A lower bound worked in full for hydrogen sulfide (H₂S) with H1–S–H2 at 120°, (4e, 4o)

The model geometry is C2v, with these bond lengths in Å: each S–H 1.35. Angle: H1–S–H2 92°. From there the angle H1–S–H2 is set to 120°. H is the Coulomb Hamiltonian of 4 electrons in the 4 natural orbitals of a ¹A₁ CASSCF/cc-pVDZ solution, with 7 inner orbitals (4 a₁, 2 b₁, 1 b₂) kept full.

Orbitals (C2v labels; main atomic weights):
1 (a₁): σ(S–H); S 3p 57%, H 1s 37%
2 (b₂): σ(S–H); S 3p 51%, H 1s 47%
3 (a₁): σ*(S–H); H 1s 53%, S 3p 24%
4 (b₂): σ*(S–H); H 1s 51%, S 3p 46%

With E_pq = Σ_σ a†_pσ a_qσ, and leaving out the constant energy of the nuclei and inner orbitals, H = Σ h_pq E_pq + ½ Σ (pq|rs)(E_pq E_rs − δ_qr E_ps). The integrals below, rounded to whole millihartrees (mEh), define this finite model, whose lower bounds say nothing about the continuum. Those not related to them by permutation symmetry are zero.
h₁₁ = −1886, h₂₂ = −1882, h₃₃ = −1335, h₄₄ = −1100, h₁₃ = −115, h₂₄ = −62
(11|11) = 477, (22|22) = 475, (33|33) = 523, (44|44) = 486, (11|22) = 450, (11|33) = 481, (11|44) = 439, (22|33) = 468, (22|44) = 465, (33|44) = 468
(12|12) = 119, (13|13) = 96, (14|14) = 51, (23|23) = 89, (24|24) = 94, (34|34) = 124
(11|13) = 42, (11|24) = 4, (12|14) = −49, (12|23) = −78, (12|34) = 109, (13|22) = −4, (13|24) = 68, (13|33) = 16, (13|44) = −8, (14|23) = 63, (14|34) = −65, (22|24) = 1, (23|34) = −92, (24|33) = −28, (24|44) = 5

Enclose its lowest singlet energy E by a trial state and a certificate short enough to check.

Energy bounds are rounded outwards (lower ones down, upper ones up), and floors on eigenvalues and the certificate's constant are rounded down. Gaps come from the printed energies.

The determinant Φ with occupations |2200⟩ has E₀ = 2h₁₁ + 2h₂₂ + (11|11) + (22|22) + 4(11|22) − 2(12|12) = −5022. These orthogonal functions have its spin:
E₃₁²Φ/2, with coupling to Φ (13|13) = 96, lies −2h₁₁ + 2h₃₃ − (11|11) + (33|33) − 4(11|22) + 4(22|33) + 2(12|12) − 2(23|23) = 1280 above it
E₄₂²Φ/2, with coupling to Φ (24|24) = 94, lies −2h₂₂ + 2h₄₄ − (22|22) + (44|44) − 4(11|22) + 4(11|44) + 2(12|12) − 2(14|14) = 1667 above it
E₃₂E₄₁Φ, with squared norm 4 and coupling to Φ −2(13|24) + 4(14|23) = 116
E₃₂²Φ/2, with coupling to Φ (23|23) = 89
E₄₁²Φ/2, with coupling to Φ (14|14) = 51
On Φ and these, H − E₀ has the lower triangle [0; 96, 1280; 94, 0, 1667; 116, −354, −354, 6054; 89, 119, 124, 34, 1312; 51, 124, 119, 34, 0, 1691]. The coefficients 1, −0.07, −0.06, −0.03, −0.05, −0.02 give E ≤ −5022 − 21.3504/1.015 ≤ −5043.03. Full CI, which is numerically exact, gives E ≤ −5055.055, so the correlation energy E₀ − E is 33.055 mEh.

On 4 electrons, H is a sum over pairs of K = (h + h′)/3 + v, where h and h′ act on the pair's two electrons and v is their repulsion. A singlet has on average 3 singlet and 3 triplet pairs. Each costs at least K's lowest eigenvalue for its spin (the D condition). The normalized pair 11 has 2×(−1886)/3 + 477 = −780.3, and 12 has (−1886 − 1882)/3 + 450 ± 119. Here are K's blocks, as rounded lower triangles, each with a floor on its eigenvalues that was proved by exact elimination.
Singlet 11, 13, 22, 24, 33, 44: [−780.3; 5.2, −496.7; 119.0, −110.3, −779.7; −69.3, 172.0, −27.8, −435.0; 96.0, −31.6, 89.0, −130.1, −367.0; 51.0, −91.9, 94.0, −22.2, 124.0, −247.3] ≥ −924.6
Singlet 12, 14, 23, 34: [−687.0; −65.7, −505.3; −120.3, 177.0, −515.3; 131.0, −111.3, −140.7, −219.7] ≥ −759.0
Triplet 12, 14, 23, 34: [−925.0; 32.3, −607.3; −35.7, 41.0, −693.3; 5.0, 18.7, −43.3, −467.7] ≥ −935.0
Triplet 13, 24: [−688.7; 46.0, −623.0] ≥ −712.4
So E ≥ −3×924.6 − 3×935.0 = −5578.8, a gap of 1584% of the correlation energy.

Holes give the Q condition. The full shell has the Fock elements F₁₁ = −1886 + 477 + 2×450 − 119 + 2×481 − 96 + 2×439 − 51 = 1065, F₂₂ = −1882 + 475 + 2×450 − 119 + 2×468 − 89 + 2×465 − 94 = 1057, F₃₃ = −1335 + 523 + 2×481 − 96 + 2×468 − 89 + 2×468 − 124 = 1713, F₄₄ = −1100 + 486 + 2×439 − 51 + 2×465 − 94 + 2×468 − 124 = 1861, F₁₃ = 62 and F₂₄ = 37, and the energy tr(h + F) = −507. Its 4 holes have −F for h and the same repulsion, and form 3 singlet and 3 triplet pairs.
Singlet 11, 13, 22, 24, 33, 44: [−233.0; 30.2, −349.0; 119.0, −110.3, −229.7; −69.3, 172.0, −16.0, −413.7; 96.0, −6.6, 89.0, −130.1, −619.0; 51.0, −91.9, 94.0, −10.4, 124.0, −754.7] ≥ −858.3
Singlet 12, 14, 23, 34: [−138.3; −57.3, −485.3; −102.7, 177.0, −366.3; 131.0, −93.7, −132.3, −599.3] ≥ −674.9
Triplet 12, 14, 23, 34: [−376.3; 40.7, −587.3; −53.3, 41.0, −544.3; 5.0, 36.3, −51.7, −847.3] ≥ −862.9
Triplet 13, 24: [−541.0; 46.0, −601.7] ≥ −626.5
So E ≥ −507 − 3×858.3 − 3×862.9 = −5670.6, a gap of 1862%.

Subtracting squares first does better. Let γ_pq = ⟨E_pq⟩ and Γ_pq,rs = Σ_στ ⟨a†_pσ a†_qτ a_sτ a_rσ⟩ = Γ_qp,sr = Γ_rs,pq in a real state, so that ⟨H⟩ = Σ h_pq γ_pq + ½ Σ (pr|qs) Γ_pq,rs. ‖B‖² is ⟨B†B⟩ summed over any spin components, P†_pq = a†_p↑a†_q↓ + a†_q↑a†_p↓ (one term if p = q), and σ_pq = a†_p σ a_q with Pauli's matrices.
s₁ = ‖P†₂₃ − 0.69P†₁₂ + 0.57P†₁₄ − 0.07P†₃₄‖² = 3.6118 − 0.801γ₁₁ − 1.4761γ₂₂ − 1.0049γ₃₃ − 0.3298γ₄₄ + 1.4598γ₁₃ + 0.9266γ₂₄ + 0.4761Γ₁₂,₁₂ + 0.4761Γ₁₂,₂₁ + 0.3249Γ₁₄,₁₄ + 0.3249Γ₁₄,₄₁ + Γ₂₃,₂₃ + Γ₂₃,₃₂ + 0.0049Γ₃₄,₃₄ + 0.0049Γ₃₄,₄₃ − 0.7866Γ₁₂,₁₄ − 1.38Γ₁₂,₂₃ − 1.38Γ₁₂,₃₂ + 0.0966Γ₁₂,₃₄ − 0.7866Γ₁₂,₄₁ + 0.0966Γ₁₂,₄₃ + 1.14Γ₁₄,₂₃ + 1.14Γ₁₄,₃₂ − 0.0798Γ₁₄,₃₄ − 0.0798Γ₁₄,₄₃ − 0.14Γ₂₃,₃₄ − 0.14Γ₂₃,₄₃
s₂ = ‖P†₂₂ + 0.77P†₁₁ + 0.14P†₃₃ + 0.1P†₄₄‖² = 1.6225 − 0.5929γ₁₁ − γ₂₂ − 0.0196γ₃₃ − 0.01γ₄₄ + 0.29645Γ₁₁,₁₁ + 0.5Γ₂₂,₂₂ + 0.0098Γ₃₃,₃₃ + 0.005Γ₄₄,₄₄ + 0.77Γ₁₁,₂₂ + 0.1078Γ₁₁,₃₃ + 0.077Γ₁₁,₄₄ + 0.14Γ₂₂,₃₃ + 0.1Γ₂₂,₄₄ + 0.014Γ₃₃,₄₄
s₃ = ‖P†₁₂ + 0.56P†₂₃ + 0.25P†₁₄ + 0.08P†₃₄‖² = 2.765 − 1.0625γ₁₁ − 1.3136γ₂₂ − 0.32γ₃₃ − 0.0689γ₄₄ − 1.16γ₁₃ − 0.5896γ₂₄ + Γ₁₂,₁₂ + Γ₁₂,₂₁ + 0.0625Γ₁₄,₁₄ + 0.0625Γ₁₄,₄₁ + 0.3136Γ₂₃,₂₃ + 0.3136Γ₂₃,₃₂ + 0.0064Γ₃₄,₃₄ + 0.0064Γ₃₄,₄₃ + 0.5Γ₁₂,₁₄ + 1.12Γ₁₂,₂₃ + 1.12Γ₁₂,₃₂ + 0.16Γ₁₂,₃₄ + 0.5Γ₁₂,₄₁ + 0.16Γ₁₂,₄₃ + 0.28Γ₁₄,₂₃ + 0.28Γ₁₄,₃₂ + 0.04Γ₁₄,₃₄ + 0.04Γ₁₄,₄₃ + 0.0896Γ₂₃,₃₄ + 0.0896Γ₂₃,₄₃
s₄ = ‖P†₁₃ + 0.63P†₂₄ − 0.38P†₂₂ − 0.04P†₄₄‖² = 2.9398 − γ₁₁ − 0.5413γ₂₂ − γ₃₃ − 0.3985γ₄₄ + 0.5292γ₂₄ + Γ₁₃,₁₃ + Γ₁₃,₃₁ + 0.0722Γ₂₂,₂₂ + 0.3969Γ₂₄,₂₄ + 0.3969Γ₂₄,₄₂ + 0.0008Γ₄₄,₄₄ − 0.76Γ₁₃,₂₂ + 1.26Γ₁₃,₂₄ + 1.26Γ₁₃,₄₂ − 0.08Γ₁₃,₄₄ − 0.4788Γ₂₂,₂₄ + 0.0152Γ₂₂,₄₄ − 0.0504Γ₂₄,₄₄
s₅ = ‖P†₁₁ − 0.99P†₂₄ − 0.66P†₁₃ + 0.12P†₃₃‖² = 3.8458 − 1.4356γ₁₁ − 0.9801γ₂₂ − 0.45γ₃₃ − 0.9801γ₄₄ + 1.4784γ₁₃ + 0.5Γ₁₁,₁₁ + 0.4356Γ₁₃,₁₃ + 0.4356Γ₁₃,₃₁ + 0.9801Γ₂₄,₂₄ + 0.9801Γ₂₄,₄₂ + 0.0072Γ₃₃,₃₃ − 1.32Γ₁₁,₁₃ − 1.98Γ₁₁,₂₄ + 0.12Γ₁₁,₃₃ + 1.3068Γ₁₃,₂₄ − 0.1584Γ₁₃,₃₃ + 1.3068Γ₁₃,₄₂ − 0.2376Γ₂₄,₃₃
s₆ = ‖σ₁₃ + 0.76σ₂₄ − 0.12σ₃₁ − 0.1σ₄₂‖² = 0.0432γ₁₁ + 0.03γ₂₂ + 3γ₃₃ + 1.7328γ₄₄ − 2.0288Γ₁₃,₁₃ − 1.0144Γ₁₃,₃₁ − 1.1752Γ₂₄,₂₄ − 0.5876Γ₂₄,₄₂ + 0.72Γ₁₁,₃₃ + 0.3824Γ₁₂,₃₄ + 0.7648Γ₁₂,₄₃ − 3.088Γ₁₄,₂₃ − 1.544Γ₁₄,₃₂ + 0.456Γ₂₂,₄₄
s₇ = ‖σ₂₃ + 0.73σ₁₄ − 0.1σ₃₂ − 0.07σ₄₁‖² = 0.0147γ₁₁ + 0.03γ₂₂ + 3γ₃₃ + 1.5987γ₄₄ − 1.0756Γ₁₄,₁₄ − 0.5378Γ₁₄,₄₁ − 2.02Γ₂₃,₂₃ − 1.01Γ₂₃,₃₂ + 0.3066Γ₁₁,₄₄ + 0.572Γ₁₂,₃₄ + 0.286Γ₁₂,₄₃ − 2.948Γ₁₃,₂₄ − 1.474Γ₁₃,₄₂ + 0.6Γ₂₂,₃₃
s₈ = ‖E₂₄ + 0.17E₁₃ + 0.1E₃₁ + 0.1E₄₂‖² = 0.01γ₁₁ + 0.01γ₂₂ + 0.0289γ₃₃ + γ₄₄ + 0.0389Γ₁₃,₃₁ + 1.01Γ₂₄,₄₂ + 0.034Γ₁₁,₃₃ + 0.234Γ₁₂,₃₄ + 0.36Γ₁₄,₃₂ + 0.2Γ₂₂,₄₄
s₉ = ‖P†₁₁ + P†₁₃ + 0.35P†₂₄ + 0.08P†₃₃‖² = 3.2514 − 2γ₁₁ − 0.1225γ₂₂ − 1.0064γ₃₃ − 0.1225γ₄₄ − 2.16γ₁₃ + 0.5Γ₁₁,₁₁ + Γ₁₃,₁₃ + Γ₁₃,₃₁ + 0.1225Γ₂₄,₂₄ + 0.1225Γ₂₄,₄₂ + 0.0032Γ₃₃,₃₃ + 2Γ₁₁,₁₃ + 0.7Γ₁₁,₂₄ + 0.08Γ₁₁,₃₃ + 0.7Γ₁₃,₂₄ + 0.16Γ₁₃,₃₃ + 0.7Γ₁₃,₄₂ + 0.056Γ₂₄,₃₃

In ⟨H⟩ − 147.2s₁ − 151s₂ − 54.7s₃ − 181s₄ − 41s₅ − 75s₆ − 77.6s₇ − 65s₈ − 2s₉, these coefficients change:
constant: −3.6118×147.2 − 1.6225×151 − 2.765×54.7 − 2.9398×181 − 3.8458×41 − 3.2514×2 ≥ −1624.19
γ₁₁: −1886 + 0.801×147.2 + 0.5929×151 + 1.0625×54.7 + 181 + 1.4356×41 − 0.0432×75 − 0.0147×77.6 − 0.01×65 + 2×2 ≈ −1381.62
γ₂₂: −1882 + 1.4761×147.2 + 151 + 1.3136×54.7 + 0.5413×181 + 0.9801×41 − 0.03×75 − 0.03×77.6 − 0.01×65 + 0.1225×2 ≈ −1308.69
γ₃₃: −1335 + 1.0049×147.2 + 0.0196×151 + 0.32×54.7 + 181 + 0.45×41 − 3×75 − 3×77.6 − 0.0289×65 + 1.0064×2 ≈ −1424.83
γ₄₄: −1100 + 0.3298×147.2 + 0.01×151 + 0.0689×54.7 + 0.3985×181 + 0.9801×41 − 1.7328×75 − 1.5987×77.6 − 65 + 0.1225×2 ≈ −1252.64
γ₁₃: −230 − 1.4598×147.2 + 1.16×54.7 − 1.4784×41 + 2.16×2 ≈ −437.72
γ₂₄: −124 − 0.9266×147.2 + 0.5896×54.7 − 0.5292×181 ≈ −323.93
Γ₁₁,₁₁: 238.5 − 0.29645×151 − 0.5×41 − 0.5×2 ≈ 172.24
Γ₁₂,₁₂: 450 − 0.4761×147.2 − 54.7 ≈ 325.22
Γ₁₂,₂₁: 119 − 0.4761×147.2 − 54.7 ≈ −5.78
Γ₁₃,₁₃: 481 − 181 − 0.4356×41 + 2.0288×75 − 2 ≈ 432.3
Γ₁₃,₃₁: 96 − 181 − 0.4356×41 + 1.0144×75 − 0.0389×65 − 2 ≈ −31.31
Γ₁₄,₁₄: 439 − 0.3249×147.2 − 0.0625×54.7 + 1.0756×77.6 ≈ 471.22
Γ₁₄,₄₁: 51 − 0.3249×147.2 − 0.0625×54.7 + 0.5378×77.6 ≈ 41.49
Γ₂₂,₂₂: 237.5 − 0.5×151 − 0.0722×181 ≈ 148.93
Γ₂₃,₂₃: 468 − 147.2 − 0.3136×54.7 + 2.02×77.6 ≈ 460.4
Γ₂₃,₃₂: 89 − 147.2 − 0.3136×54.7 + 1.01×77.6 ≈ 3.02
Γ₂₄,₂₄: 465 − 0.3969×181 − 0.9801×41 + 1.1752×75 − 0.1225×2 ≈ 440.87
Γ₂₄,₄₂: 94 − 0.3969×181 − 0.9801×41 + 0.5876×75 − 1.01×65 − 0.1225×2 ≈ −39.85
Γ₃₃,₃₃: 261.5 − 0.0098×151 − 0.0072×41 − 0.0032×2 ≈ 259.72
Γ₃₄,₃₄: 468 − 0.0049×147.2 − 0.0064×54.7 ≈ 466.93
Γ₃₄,₄₃: 124 − 0.0049×147.2 − 0.0064×54.7 ≈ 122.93
Γ₄₄,₄₄: 243 − 0.005×151 − 0.0008×181 ≈ 242.1
Γ₁₁,₁₃: 84 + 1.32×41 − 2×2 = 134.12
Γ₁₁,₂₂: 119 − 0.77×151 = 2.73
Γ₁₁,₂₄: −98 + 1.98×41 − 0.7×2 = −18.22
Γ₁₁,₃₃: 96 − 0.1078×151 − 0.12×41 − 0.72×75 − 0.034×65 − 0.08×2 ≈ 18.43
Γ₁₁,₄₄: 51 − 0.077×151 − 0.3066×77.6 ≈ 15.58
Γ₁₂,₁₄: 8 + 0.7866×147.2 − 0.5×54.7 ≈ 96.44
Γ₁₂,₂₃: −156 + 1.38×147.2 − 1.12×54.7 ≈ −14.13
Γ₁₂,₃₂: −8 + 1.38×147.2 − 1.12×54.7 ≈ 133.87
Γ₁₂,₃₄: 136 − 0.0966×147.2 − 0.16×54.7 − 0.3824×75 − 0.572×77.6 − 0.234×65 ≈ 24.75
Γ₁₂,₄₁: −98 + 0.7866×147.2 − 0.5×54.7 ≈ −9.56
Γ₁₂,₄₃: 126 − 0.0966×147.2 − 0.16×54.7 − 0.7648×75 − 0.286×77.6 ≈ 23.47
Γ₁₃,₂₂: −156 + 0.76×181 = −18.44
Γ₁₃,₂₄: 218 − 1.26×181 − 1.3068×41 + 2.948×77.6 − 0.7×2 ≈ 163.73
Γ₁₃,₃₃: 32 + 0.1584×41 − 0.16×2 ≈ 38.17
Γ₁₃,₄₂: 126 − 1.26×181 − 1.3068×41 + 1.474×77.6 − 0.7×2 ≈ −42.66
Γ₁₃,₄₄: −130 + 0.08×181 = −115.52
Γ₁₄,₂₃: 218 − 1.14×147.2 − 0.28×54.7 + 3.088×75 ≈ 266.48
Γ₁₄,₃₂: 136 − 1.14×147.2 − 0.28×54.7 + 1.544×75 − 0.36×65 ≈ 45.28
Γ₁₄,₃₄: −16 + 0.0798×147.2 − 0.04×54.7 ≈ −6.44
Γ₁₄,₄₃: −130 + 0.0798×147.2 − 0.04×54.7 ≈ −120.44
Γ₂₂,₂₄: 2 + 0.4788×181 ≈ 88.66
Γ₂₂,₃₃: 89 − 0.14×151 − 0.6×77.6 = 21.3
Γ₂₂,₄₄: 94 − 0.1×151 − 0.0152×181 − 0.456×75 − 0.2×65 ≈ 28.95
Γ₂₃,₃₄: −184 + 0.14×147.2 − 0.0896×54.7 ≈ −168.29
Γ₂₃,₄₃: −56 + 0.14×147.2 − 0.0896×54.7 ≈ −40.29
Γ₂₄,₃₃: −184 + 0.2376×41 − 0.056×2 ≈ −174.37
Γ₂₄,₄₄: 10 + 0.0504×181 ≈ 19.12
Γ₃₃,₄₄: 124 − 0.014×151 ≈ 121.89
Sharing each, unrounded, among its equal moments gives new integrals, and a new K.
Singlet 11, 13, 22, 24, 33, 44: [−576.61; −8.34, −534.49; 2.73, −13.04, −574.59; −12.88, 60.53, −13.66, −452.75; 18.43, −76.18, 21.30, −123.30, −430.45; 15.58, −81.68, 28.95, −62.83, 121.89, −350.89] ≥ −579.45
Singlet 12, 14, 23, 34: [−577.33; −10.55, −365.37; −13.08, 155.88, −447.75; 24.11, −136.40, −158.28, −302.63] ≥ −579.53
Triplet 12, 14, 23, 34: [−565.77; −0.99, −448.35; −1.05, 110.60, −453.80; 0.64, −15.95, −10.01, −548.49] ≥ −565.81
Triplet 13, 24: [−471.87; 103.19, −373.05] ≥ −536.88
So E ≥ −1624.19 − 3×579.53 − 3×565.81 = −5060.21, a gap of 16%, and with the short trial state −5060.21 ≤ E ≤ −5043.03.

What each square buys, with the weights optimized afresh each time:
square | E ≥ with those up to it | E ≥ with all but it
s₁ | −5374 | −5278
s₂ | −5219.9 | −5285
s₃ | −5149.8 | −5155.0
s₄ | −5113.2 | −5144.4
s₅ | −5095.6 | −5095.0
s₆ | −5083.5 | −5094.7
s₇ | −5065.7 | −5082.6
s₈ | −5059.5 | −5065.5
s₉ | −5059.3 | −5059.5

A semidefinite program over all squares of aa, a†a† and a†a (DQG) certifies −5055.673 (a gap of 1.9%, in 0.07 s). Adding T1 and T2′, the sums of two squares of cubic operators whose three-electron terms cancel, gives −5055.056 (exact but for rounding).